Frustrating spins 1/2 on a polyhedron of 3 triangles, 3 quadrilaterals and 3 pentagons

All 11 sites have spin s = 1/2. H = Σ J Sᵢ·Sⱼ over 18 bonds:
J = 1 on 1–2, 1–9, 2–3, 2–6, 3–9, 4–5, 4–9, 5–6, 5–10, 6–7, 7–8, 7–11, 8–9, 9–10, 9–11
J = x on 1–8, 3–4, 10–11
As x rises from 0, bound the first point x* at which the ground state's total spin changes.

Bounds are rounded outwards (lower ones down, upper ones up), and the intercepts and slopes of the states' lines are rounded up. Percentages come from the printed bounds.

Write H = A + xB. For x ≤ 0, Lieb–Mattis applies to the sublattices {1,3,4,6,8,10,11} and {2,5,7,9}, of spins 7×1/2 = 7/2 and 4×1/2 = 2, so S = 3/2. Let E be the lowest energy with S = 3/2, and F that of the other 5 sectors. Certified diagonalization (<0.1 s) gives, at x = 0:
S | multiplets | energy ≥ | slope ⟨B⟩ ≤
1/2 | 132 | −4.724 | −0.140
3/2 | 165 | −5.494 | 0.604
5/2 | 110 | −4.086 | 0.705
7/2 | 44 | −2.379 | 0.747
9/2 | 10 | 0.113 | 0.751
The one sector left out has energy ≥ 3.749.

Split B into solvable pieces:
  S₁·S₈ ≥ −(1/2)×(1/2 + 1) = −0.75; likewise S₃·S₄ and S₁₀·S₁₁
So B ≥ −3×0.75 = −2.25. By Weyl, F ≥ −4.724 − 2.25x while E's state at x = 0 gives E ≤ −5.493 + 0.604x, so x* ≥ 0.769/2.854 ≥ 0.269.

E and F are concave, so they lie above their chords and below their states' lines ⟨A⟩ + x⟨B⟩. The spin holds while one of E's lines is under F's chords, and has changed once one of F's lines is under E's chords. A coarse scan first finds the spin changed at x = 1, so start there.
x = 1: E ≥ −4.965 with line −5.383 + 0.42x, and F ≥ −5.12 (S = 1/2) with line −4.548 − 0.571x.
  −5.383 + 0.42x minus F's chord is −0.659 at 0 and 0.157 at 1, so x* ≥ 1×0.659/0.816 ≥ 0.807.
  −4.548 − 0.571x minus E's chord is 0.946 at 0 and −0.154 at 1, so x* ≤ 1×0.946/1.1 ≤ 0.860.
x = 0.83: E ≥ −5.04 with line −5.428 + 0.469x, and F ≥ −5.028 (S = 1/2) with line −4.602 − 0.512x.
  [0, 0.83] is safe: at worst, at 0.83, −5.038 < −5.028.
  −5.428 + 0.469x minus F's chord is −0.01073 at 0.83 and 0.161 at 1, so x* ≥ 0.83 + 0.17×0.01073/0.17173 ≥ 0.8406.
  −4.602 − 0.512x minus E's chord is 0.01304 at 0.83 and −0.149 at 1, so x* ≤ 0.83 + 0.17×0.01304/0.16204 ≤ 0.8437.
x = 0.845: E ≥ −5.0328 with line −5.4249 + 0.4642x, and F ≥ −5.0356 (S = 1/2) with line −4.5985 − 0.5171x.
  −5.4249 + 0.4642x minus F's chord is −0.011614 at 0.83 and 0.002949 at 0.845, so x* ≥ 0.83 + 0.015×0.011614/0.014563 ≥ 0.8419.
  −4.5985 − 0.5171x minus E's chord is 0.012307 at 0.83 and −0.0026495 at 0.845, so x* ≤ 0.83 + 0.015×0.012307/0.0149565 ≤ 0.8424.

So 0.8419 ≤ x* ≤ 0.8424. The width is 0.059% of the lower end, and Weyl's bound reached 32% of that end. To first order in x, S = 1/2 would cross at (−4.724 + 5.494)/(0.604 + 0.14) ≈ 1.03. Classical spins start to cant near 0.727. Further diagonalization finds a ground state with S = 1/2 at x = 0.845, 1, 1.5, 2, 3, 5 and 10.